The best shape of cluster for the t–J model on the zigzag ladder at n = 5/8

Spin-½ electrons move on an infinite one-dimensional lattice, and the operators c are projected so that no site is doubly occupied. The bonds are of two types:
  α (first neighbours): j–(j+1), with t = −1, J = 0.3
  β (second neighbours): j–(j+2), with t = −0.8, J = 0.19
Each site has four bonds.

  H = Σ_bonds [−t T_ij + J(S_i·S_j − (1/4) n_i n_j)],

with T_ij = Σ_σ (c†_iσ c_jσ + h.c.), n_i = n_i↑ + n_i↓ and S_i the spin at i. There are n = 5/8 electrons per site, and e is the ground-state energy per site.

Which of these clusters of five sites gives the highest lower bound on e?
  (a) 0 1 3 5 7
  (b) 0 2 3 5 7
  (c) 0 1 3 5 6
  (d) 0 1 3 4 6
  (e) 0 1 2 4 6
  (f) 0 2 3 4 6
  (g) 0 1 2 4 5
  (h) 0 1 2 3 5
  (i) 0 1 2 3 4

Bounds are rounded outwards (lower ones down, upper ones up). Gaps come from the printed numbers.

Averaging a ground state over the lattice's symmetries keeps its energy and gives equivalent terms equal means. So if a cluster operator h has the same total coefficient, for each type of term, as one cell of H − μ Σ n_i, then e − 0.625μ = ⟨h⟩, which is at least the lowest level λ of h over all sectors of particle number and Sᶻ. Each bound has its own best μ, and a cluster's means refer to a mixture of the lowest states of h with the right density. A cell has one α bond and one β bond, so with the sites numbered as listed, equal weights are:
cluster | bonds | shape | weight of a bond (α, β) | of a site
(a) | α 12, β 23 34 45 | path | 1, 1/3 | 1/5
(b) | α 23, β 12 34 45 | path | 1, 1/3 | 1/5
(c) | α 12 45, β 23 34 | path | 1/2, 1/2 | 1/5
(d) | α 12 34, β 23 45 | path | 1/2, 1/2 | 1/5
(e) | α 12 23, β 13 34 45 | triangle, two dangling sites | 1/2, 1/3 | 1/5
(f) | α 23 34, β 12 24 45 | triangle, two dangling sites | 1/2, 1/3 | 1/5
(g) | α 12 23 45, β 13 34 | triangle, two dangling sites | 1/3, 1/2 | 1/5
(h) | α 12 23 34, β 13 24 45 | two triangles, one dangling site | 1/3, 1/3 | 1/5
(i) | α 12 23 34 45, β 13 24 35 | three triangles | 1/4, 1/3 | 1/5

Upper bounds come from trial states. Uncorrelated sites, filled at random, have energy −49/1024. A Fermi sea with one fixed spin direction on each site (a net spin of 0.31 per site) gives e ≤ −0.7682. Matrix-product states of bond dimension 16 and 40 give e ≤ −0.7680 and −0.7682, the last with Sᶻ = 5/16 per cell. A gap is the distance from a lower bound to −0.7682, relative to the energy −49/1024 + 0.7682 ≈ 0.7203 gained over the uncorrelated sites.

Each bound is at its best μ. N lists the particle numbers in one optimal mixture, with uncertified probabilities.
cluster | equal weights | optimized weights | gap | N | seconds
(a) | −1.4197 | −1.2935 | 73% | 2 (0.07), 3 (0.74), 4 (0.19) | 0.2
(b) | −1.3624 | −1.2579 | 68% | 2 (0.02), 3 (0.84), 4 (0.14) | 0.1
(c) | −1.2907 | −1.2769 | 71% | 3 (0.875), 4 (0.125) | <0.1
(d) | −1.2778 | −1.2335 | 65% | 3 (0.875), 4 (0.125) | 0.2
(e) | −1.1608 | −1.0350 | 37% | 2 (0.11), 3 (0.65), 4 (0.24) | 0.2
(f) | −1.0652 | −1.0318 | 37% | 3 (0.875), 4 (0.125) | 0.1
(g) | −1.1397 | −1.0350 | 37% | 2 (0.02), 3 (0.84), 4 (0.14) | 0.2
(h) | −0.9910 | −0.9167 | 21% | 3 (0.875), 4 (0.125) | 0.2
(i) | −0.9180 | −0.8524 | 12% | 3 (0.875), 4 (0.125) | 0.1

Cluster (i) is best either way. Here a cluster with more bonds always gives the better optimized bound. Reweighting helps (a) most, by 0.1262.

The weights of (a), at μ = 1.2, round to
  h = T_12 + 0.55 T_23 + 0.25 T_34 + 0.3 S_1·S_2 − 0.01 S_2·S_3 + 0.15 S_3·S_4 + 0.05 S_4·S_5 − 0.075 n_1 n_2 − 0.1775 n_2 n_3 + 0.1 n_3 n_4 + 0.03 n_4 n_5 − 0.39 n_1 − 0.57 n_2 − 0.1 n_3 − 0.14 n_4.
With 0, 1, 2, … electrons the lowest levels are about 0.00, −1.60, −2.047, −2.047, −2.045, −1.66. The proved minimum gives e ≥ −2.0471 + 1.2 × 0.625 = −1.2971. A separate certificate, not shown, has less rounded coefficients, and its own minimum over all particle numbers gives −1.2935.

The weights of (h), at μ = 0.08, round to
  h = 0.27 T_12 + 0.37 T_23 + 0.36 T_34 + 0.3 T_13 + 0.38 T_24 + 0.12 T_45 + 0.09 S_1·S_2 + 0.1 S_2·S_3 + 0.11 S_3·S_4 + 0.05 S_1·S_3 + 0.14 S_2·S_4 + 0.11 n_1 n_2 − 0.205 n_2 n_3 + 0.02 n_3 n_4 + 0.07 n_1 n_3 − 0.05 n_2 n_4 − 0.0675 n_4 n_5 − 0.19 n_1 + 0.12 n_2 + 0.09 n_3 − 0.08 n_4 − 0.02 n_5.
The levels are about 0.00, −0.56, −0.92, −0.970, −0.966, −0.37. The proved minimum gives e ≥ −0.9697 + 0.08 × 0.625 = −0.9197. A separate certificate with less rounded coefficients gives −0.9167.

For (i), at μ = −0.07, h is the sum over rows of the coefficient times the average of the operators.
operators | equal share | mean at equal shares (uncertified) | optimized coefficient, rounded
T_ij on α bonds, total 1:
  T_12, T_45 | 1/2 | −0.64 | 0.22
  T_23, T_34 | 1/2 | −0.27 | 0.78
T_ij on β bonds, total 0.8:
  T_13, T_35 | 2/3 | −0.54 | 0.54
  T_24 | 1/3 | −0.45 | 0.26
S_i·S_j on α bonds, total 0.3:
  S_1·S_2, S_4·S_5 | 1/2 | −0.02 | −0.02
  S_2·S_3, S_3·S_4 | 1/2 | −0.02 | 0.32
n_i n_j on α bonds, total −0.075:
  n_1 n_2, n_4 n_5 | 1/2 | 0.27 | −0.115
  n_2 n_3, n_3 n_4 | 1/2 | 0.37 | 0.04
S_i·S_j on β bonds, total 0.19:
  S_1·S_3, S_3·S_5 | 2/3 | 0.01 | 0.07
  S_2·S_4 | 1/3 | −0.18 | 0.12
n_i n_j on β bonds, total −0.0475:
  n_1 n_3, n_3 n_5 | 2/3 | 0.31 | 0.0825
  n_2 n_4 | 1/3 | 0.35 | −0.13
n_i, total 0.07:
  n_1, n_5 | 2/5 | 0.60 | −0.07
  n_2, n_4 | 2/5 | 0.64 | 0.31
  n_3 | 1/5 | 0.64 | −0.17
The levels are about 0.00, −0.64, −0.807, −0.809, −0.809, −0.20. The proved minimum gives e ≥ −0.8095 − 0.07 × 0.625 ≥ −0.8533. A separate certificate with less rounded coefficients gives −0.8524. Equal weights let ⟨T_23⟩ exceed ⟨T_12⟩ by 0.37, and the optimum brings both to about −0.55.

The gap 0.0842 of (i) splits among the terms of H by the difference of their uncertified means:
term | coefficient per site | mean in the bound | in the best trial state | part of the gap
T_ij on α bonds | 1 | −0.55117 | −0.56500 | −0.0138
T_ij on β bonds | 0.8 | −0.34458 | −0.23932 | 0.0842
S_i·S_j on α bonds | 0.3 | 0.03526 | 0.06012 | 0.0075
n_i n_j on α bonds | −0.075 | 0.30401 | 0.30766 | −0.0003
S_i·S_j on β bonds | 0.19 | 0.01957 | 0.05804 | 0.0073
n_i n_j on β bonds | −0.0475 | 0.35763 | 0.37432 | −0.0008
These approximate parts add up to 0.0841.

Two shapes can share H, each adding its own λ. Pairing (i) with (a), (b), (c), (d), (e), (f), (g) or (h) gains nothing at this precision.

Result: −0.8524 ≤ e ≤ −0.7682, a gap of 12%. The lower bound comes from the separate certificate for cluster (i).

With J set to zero, the optimized bounds become (a) −1.1817, (b) −1.1445, (c) −1.1671, (d) −1.1235, (e) −1.0350, (f) −1.0318, (g) −1.0350, (h) −0.9084 and (i) −0.8503, so the lead is unchanged.